Quantum Max Cut on a tree with 6 vertices, with weights

On 6 qubits, hᵢⱼ = (1 − SWAPᵢⱼ)/2 projects on a singlet. Bound the top eigenvalue λ of Σ w hᵢⱼ over the 5 edges:
w = 2 on 1–2, 5–6
w = 1 on 2–3, 3–4, 3–6

Bounds are rounded outwards (lower ones down, upper ones up). Percentages come from the printed bounds, and the share of λ that the matching achieves is rounded down.

Any state's score bounds λ from below. A maximum cut, {1,3,5} | {2,4,6}, takes every edge, and scores 7/2 as a product state. Singlets on the matching 1–2, 3–4, 5–6 leave 1/4 on the other edges, and score 5 + 2/4 = 5.5.

From above, a star of d edges has Σh ≤ (d+1)/2, so the positive parts of 2⟨h⟩ − 1 form a fractional matching. Its dual, yᵢ + yⱼ ≥ w with y = 2 on {1,5} and 1 on {3} (0 elsewhere), gives λ ≤ (7 + 5)/2 = 6.

Squares of Hermitian operators are nonnegative, and expand by h² = h and {hᵢⱼ, hᵢₖ} = (hᵢⱼ + hᵢₖ − hⱼₖ)/2. Images are under (1 5)(2 6).
  (8 − 7h₁₂ − 2h₂₃)² = 64 − 56h₁₂ − 21h₂₃ − 7h₁₃, weight 11, 2 images
  (6 − (h₂₃ + h₃₆) − 5h₃₄)² = 36 − 8(h₂₃ + h₃₆) − 30h₃₄ − 2.5(h₂₄ + h₄₆) − 0.5h₂₆, weight 10
The weighted sum is ≥ 0, with constant 2×11×64 + 10×36 = 1768. Dropping non-edges, each coefficient of −h should reach 311w:
  1–2, 5–6: 11×56 = 616, short by 6 each
  2–3, 3–6: 11×21 + 10×8 = 311
  3–4: 10×30 = 300, short by 11
Since h ≤ 1, λ ≤ (1768 + 23)/311 < 5.7589.

Diagonalization certifies 5.64349 ≤ λ ≤ 5.64350. Measured from the lower end, the stars are 6.3% off and these squares 2.0%. At level k of a hierarchy, a semidefinite program finds the best sum of squares of degree-k polynomials in Paulis or swaps:
  Pauli level 1 (9 moments): λ ≤ 7.0001, 24% off
  swap level 1 (34 moments): λ ≤ 5.64350, <0.001% off
  Pauli level 2 (34 moments): λ ≤ 5.64350, <0.001% off
  swap level 2 (43 moments, 0.1 s): λ ≤ 5.64350, <0.001% off

Total spin 3 scores 0. For each lower total spin S, the top eigenvalue, and its bound from swap level 1 with ⟨hS²⟩ = S(S+1)⟨h⟩ imposed:
  S = 2, irrep [5,1], dimension 6 − 1 = 5: x/2 ≈ 2.618, where x² − 6x + 4 = 0; bound 2.619
  S = 1, irrep [4,2], dimension 15 − 6 = 9: x/2 ≈ 4.788, where x⁴ − 18x³ + 99x² − 186x + 100 = 0; bound 4.794
  S = 0, irrep [3,3], dimension 20 − 15 = 5: x/2 ≈ 5.643, where x³ − 20x² + 115x − 188 = 0; bound 5.644
Only S = 0 has a bound reaching λ.

By the printed squares alone, the matching achieves 5.5/5.7589 ≥ 95.5% of λ.